Local energies for two electrons on two triangles that share a side

The bonds ⟨ij⟩ are 1–2, 1–3, 2–3, 2–4, 3–4. An up and a down electron hop with amplitude −t, and have energy U on the same site and V on bonded sites. Enclose the lowest eigenvalue E₀ for
  (a) t = 1; U = −8; V = 3
  (b) t = 3; U = 2; V = −2

Bounds are rounded outwards (lower ones down, upper ones up). Percentages come from the rounded numbers as printed.

(a) Let ψ depend on the particles' sites, in the order named. No off-diagonal element is positive, so by Perron–Frobenius some ground state is nonnegative and has every symmetry. Up to the site permutations (1 4) and (2 3), and exchanging the electrons, the amplitudes (with their weights) are ψ₁ on [1,1] (2), ψ₂ on [1,2] (8), ψ₃ on [1,4] (2), ψ₄ on [2,2] (2), ψ₅ on [2,3] (2). The weight w counts the configurations that share an amplitude. H is symmetric for the squared norm Σ wψ², and ⟨H⟩ = Σ wψ(Hψ)/Σ wψ². On the amplitudes, H acts as
  (Hψ)₁ = −8ψ₁ − 4ψ₂
  (Hψ)₂ = −ψ₁ + 2ψ₂ − ψ₃ − ψ₄ − ψ₅
  (Hψ)₃ = −4ψ₂
  (Hψ)₄ = −4ψ₂ − 8ψ₄ − 2ψ₅
  (Hψ)₅ = −4ψ₂ − 2ψ₄ + 3ψ₅
The row sums are −12, −2, −4, −14, −3, so E₀ ≥ −14 (Gershgorin).

For any positive ψ, the lowest level is a weighted average of the entry-by-entry ratios Hψ/ψ, as the overlap of ψ with that nonnegative ground state shows. So the least ratio is a lower bound (Barta), while ⟨H⟩ is an upper bound. ψ = (3, 1, 1, 4, 1) gives Hψ = (−28, −7, −4, −38, −9), with ratios of about −9.33, −7, −4, −9.5, −9. The least gives E₀ ≥ −19/2 = −9.5, and ⟨H⟩ = (−168 − 56 − 8 − 304 − 18)/(18 + 8 + 2 + 32 + 2) = −277/31 ≤ −8.9354.

ψ = (10, 3, 2, 17, 4) gives Hψ = (−92, −27, −12, −156, −34), with ratios of about −9.2, −9, −6, −9.18, −8.5. The least gives E₀ ≥ −46/5 = −9.2, and ⟨H⟩ = (−1840 − 648 − 48 − 5304 − 272)/(200 + 72 + 8 + 578 + 32) = −4056/445 ≤ −9.1146.

ψ = (35, 10, 5, 58, 13) gives Hψ = (−320, −91, −40, −530, −117), with ratios of about −9.14, −9.1, −8, −9.14, −9. The least gives E₀ ≥ −64/7 ≥ −9.1429, and ⟨H⟩ = (−22400 − 7280 − 400 − 61480 − 3042)/(2450 + 800 + 50 + 6728 + 338) ≤ −9.1261.

Hence −9.1429 ≤ E₀ ≤ −9.1261, a gap of 1.5% of the trial energy's depth below the best unsymmetrized configuration (at −8). Numerically (uncertified) E₀ ≈ −9.1270, so the lower bound has 95% of the slack.

(b) Now
  (Hψ)₁ = 2ψ₁ − 12ψ₂
  (Hψ)₂ = −3ψ₁ − 5ψ₂ − 3ψ₃ − 3ψ₄ − 3ψ₅
  (Hψ)₃ = −12ψ₂
  (Hψ)₄ = −12ψ₂ + 2ψ₄ − 6ψ₅
  (Hψ)₅ = −12ψ₂ − 6ψ₄ − 2ψ₅
The row sums are −10, −17, −12, −16, −20, so E₀ ≥ −20.

ψ = (4, 5, 4, 5, 6) gives Hψ = (−52, −82, −60, −86, −102), with ratios −13, −16.4, −15, −17.2, −17. The least gives E₀ ≥ −86/5 = −17.2, and ⟨H⟩ = (−416 − 3280 − 480 − 860 − 1224)/(32 + 200 + 32 + 50 + 72) = −3130/193 ≤ −16.2176.

ψ = (8, 12, 9, 13, 16) gives Hψ = (−128, −198, −144, −214, −254), with ratios of about −16, −16.5, −16, −16.46, −15.875. The least gives E₀ ≥ −33/2 = −16.5, and ⟨H⟩ = (−2048 − 19008 − 2592 − 5564 − 8128)/(128 + 1152 + 162 + 338 + 512) = −9335/573 ≤ −16.2914.

ψ = (40, 61, 45, 66, 79) gives Hψ = (−652, −995, −732, −1074, −1286), with ratios of about −16.3, −16.31, −16.27, −16.27, −16.28. The least gives E₀ ≥ −995/61 ≥ −16.3115, and ⟨H⟩ = (−52160 − 485560 − 65880 − 141768 − 203188)/(3200 + 29768 + 4050 + 8712 + 12482) ≤ −16.2948.

Hence −16.3115 ≤ E₀ ≤ −16.2948, a gap of 0.12% of the trial energy's depth below the best unsymmetrized configuration (at −2). Numerically E₀ ≈ −16.2949, so the lower bound has over 99% of the slack.